Relaxation rate of a facilitated spin chain with additive rates

In equilibrium the sites of an infinite chain independently hold 0 or 1, with probabilities 1/3 and 2/3. Site i is redrawn at a rate equal to the number of the sets {i − 1}, {i + 1, i + 2} and {i + 1, i + 3} that hold only 1's. Bound the generator's gap Δ.

All bounds are rounded outwards (lower ones down, upper ones up). The percentage width comes from the printed bounds.

Minus the generator is H = Σhᵢ, where hᵢ = g(1 − average over site i), and the rate g depends on the context, which is written with a dot for that site. A site with 111 on its right is always mobile, so that string can spread to free any site, and only constants are invariant.

On 2 free sites (in parentheses) between fixed ones, the slowest blocks of H are
0(00,01,10,11)101 (and 3 more with this spectrum): [[2,−2,0,0], [−1,3,0,−2], [0,0,4,−4], [0,−1,−2,3]]/3, characteristic polynomial x(3x − 4)(3x² − 8x + 3), eigenvalues 0, (4 − √7)/3, 4/3, (4 + √7)/3
0(00,01,10,11)110: [[2,−2,0,0], [−1,5,0,−4], [0,0,4,−4], [0,−2,−2,4]]/3, characteristic polynomial x(9x³ − 45x² + 64x − 24), eigenvalues 0, 0.593, 1.61, 2.80
0(00,01,10,11)111: [[4,−4,0,0], [−2,6,0,−4], [0,0,6,−6], [0,−2,−3,5]]/3, characteristic polynomial x(9x³ − 63x² + 130x − 72), eigenvalues 0, 0.886, 2.49, 3.62
0(01,10,11)010 (and 2 more with this spectrum): [[2,0,−2], [0,2,−2], [−1,−1,2]]/3, eigenvalues 0, 2/3, 4/3
0(10,11)000 (and 1 more with this spectrum): [[2,−2], [−1,1]]/3, eigenvalues 0, 1
1(00,01,10,11)000 (and 1 more with this spectrum): [[2,0,−2,0], [0,2,0,−2], [−1,0,3,−2], [0,−1,−1,2]]/3, characteristic polynomial x(x − 1)(3x² − 6x + 2), eigenvalues 0, (3 − √3)/3, 1, (3 + √3)/3

On 3 free sites, the slowest blocks of H are
0(001,010,011,100,101,110,111)010 (and 1 more with this spectrum): [[2,0,−2,0,0,0,0], [0,2,−2,0,0,0,0], [−1,−1,4,0,0,0,−2], [0,0,0,2,0,−2,0], [0,0,0,0,4,0,−4], [0,0,0,−1,0,3,−2], [0,0,−1,0,−2,−1,4]]/3, characteristic polynomial x(3x − 2)(3x − 4)(81x⁴ − 405x³ + 630x² − 330x + 52), eigenvalues 0, 0.290, 0.526, 2/3, 4/3, …
1(000,001,010,011,100,101,110,111)000 (and 1 more with this spectrum): [[2,0,0,0,−2,0,0,0], [0,2,0,0,0,−2,0,0], [0,0,4,−2,0,0,−2,0], [0,0,−1,5,0,0,0,−4], [−1,0,0,0,3,0,−2,0], [0,−1,0,0,0,3,0,−2], [0,0,−1,0,−1,0,4,−2], [0,0,0,−2,0,−1,−1,4]]/3, characteristic polynomial x(x − 1)(243x⁶ − 1944x⁵ + 5967x⁴ − 8874x³ + 6576x² − 2216x + 264), eigenvalues 0, 0.267, 0.444, 1, 1.23, …

Upper bounds. A test function Σₓe^(ikx)uₓ gives Δ ≤ f/S, its Dirichlet form over its variance, per site. Below, [w] is 1 where the string w occurs and 0 elsewhere. For u = [000000] at k = 0, f sums probability × rate × |change|² over one direction of each move that contributes: 00000(1→0)101 8/19683 × 1/3 × 1; 00000(1→0)110 8/19683 × 1/3 × 1; 00000(1→0)111 16/19683 × 2/3 × 1; 1(1→0)00000 4/2187 × 1/3 × 1. S is the Fourier sum of the covariances at all distances, and both come from unrounded values. The best few distinct bounds from each length of string, with k the best multiple of π/2 or π/3 for each u:
u | mean | covariance at distance 0, 1, … | k | S | f | Δ ≤
[0] | 1/3 | 2/9 | 0 | 2/9 | 28/81 | 14/9
[00] | 1/9 | 8/81, 2/81 | 0 | 4/27 | 28/243 | 7/9
[10] | 2/9 | 14/81, −4/81 | π | 22/81 | 104/243 | 52/33
[000] | 1/27 | 26/729, 8/729, 2/729 | 0 | 46/729 | 28/729 | 14/23
[100] | 2/27 | 50/729, −4/729, −4/729 | π/3 | 50/729 | 68/729 | 34/25
[0000] | 1/81 | 80/6561, 26/6561, 8/6561, 2/6561 | 0 | 152/6561 | 28/2187 | 21/38
[00000] | 1/243 | 242/59049, 80/59049, 26/59049, 8/59049, … | 0 | 158/19683 | 28/6561 | 42/79
[000000] | 1/729 | 0.00137, 0.000455, 80/531441, 26/531441, … | 0 | 1444/531441 | 28/19683 | 189/361
Optimizing u on 2, 3, 7, 9 sites (2, 4, 64, 256 parameters, 0.3 s) gives Δ ≤ 7/9, 0.561, 0.352, 0.322 at k = 0.

Lower bounds. Let εₘ be the least nonzero level of m consecutive terms with the worst fixed boundary. Terms more than 3 apart commute, so their products are ≥ 0, and ‖h‖ ≤ 3. Squaring the block and adding its translates, as Knabe did, then gives Δ ≥ (mεₘ − 3² × 3)/(m − 3), which no length below makes positive. More flexibly, a semidefinite program makes Σᵢⱼhᵢhⱼ/(m − |i − j|) − γΣhᵢ/m + Y⊗1 − 1⊗Y ≥ 0 on the block, where Y acts on the excited states of m − 1 terms, within each class of strings that they connect. Over all translates Y cancels and only distant products are missing, so H² ≥ γH and Δ ≥ γ.
m | largest matrix | εₘ ≥ | that boundary | unknowns in Y | γ | seconds
4 | 16 | 0.2083 | 1…000 | 401 | 0.0897 | 0.2
5 | 32 | 0.1782 | 1…000 | 1817 | 0.107 | 2
6 | 64 | 0.1602 | 1…000 | 7721 | 0.107 | 77
7 | 128 | 0.1486 | 1…000 | – | not run | 0.1
8 | 256 | 0.1406 | 1…000 | – | not run | 0.5

What mattered at m = 5. Each version of that inequality is limited by a worst block state (uncertified), whose products at distance 0, 1, … add up to about the best γ, in units of its energy. With Y = 0 it has 22, 44, 18, 10, 6% of its energy on successive terms, whereas Y forces equal shares.
version | % of its energy in the leading contexts | products by distance | γ
Y = 0 | 0·111: 65, 0·110: 14, 0·101: 14, 1·111: 3, the rest: 4 | 1.718, −1.384, −0.112, −0.402, 0.013 | none
no products beyond distance 3 | 1·000: 85, 0·111: 6, 1·100: 4, 0·110: 2, the rest: 3 | 1.063, −0.984, 0.033, −0.007 | 0.105
full | 1·000: 95, 1·100: 4, the rest: 1 | 1.003, −0.941, 0.039, 0.005, 0.001 | 0.107

So 0.107 ≤ Δ ≤ 0.322, a width of 67% of the upper bound.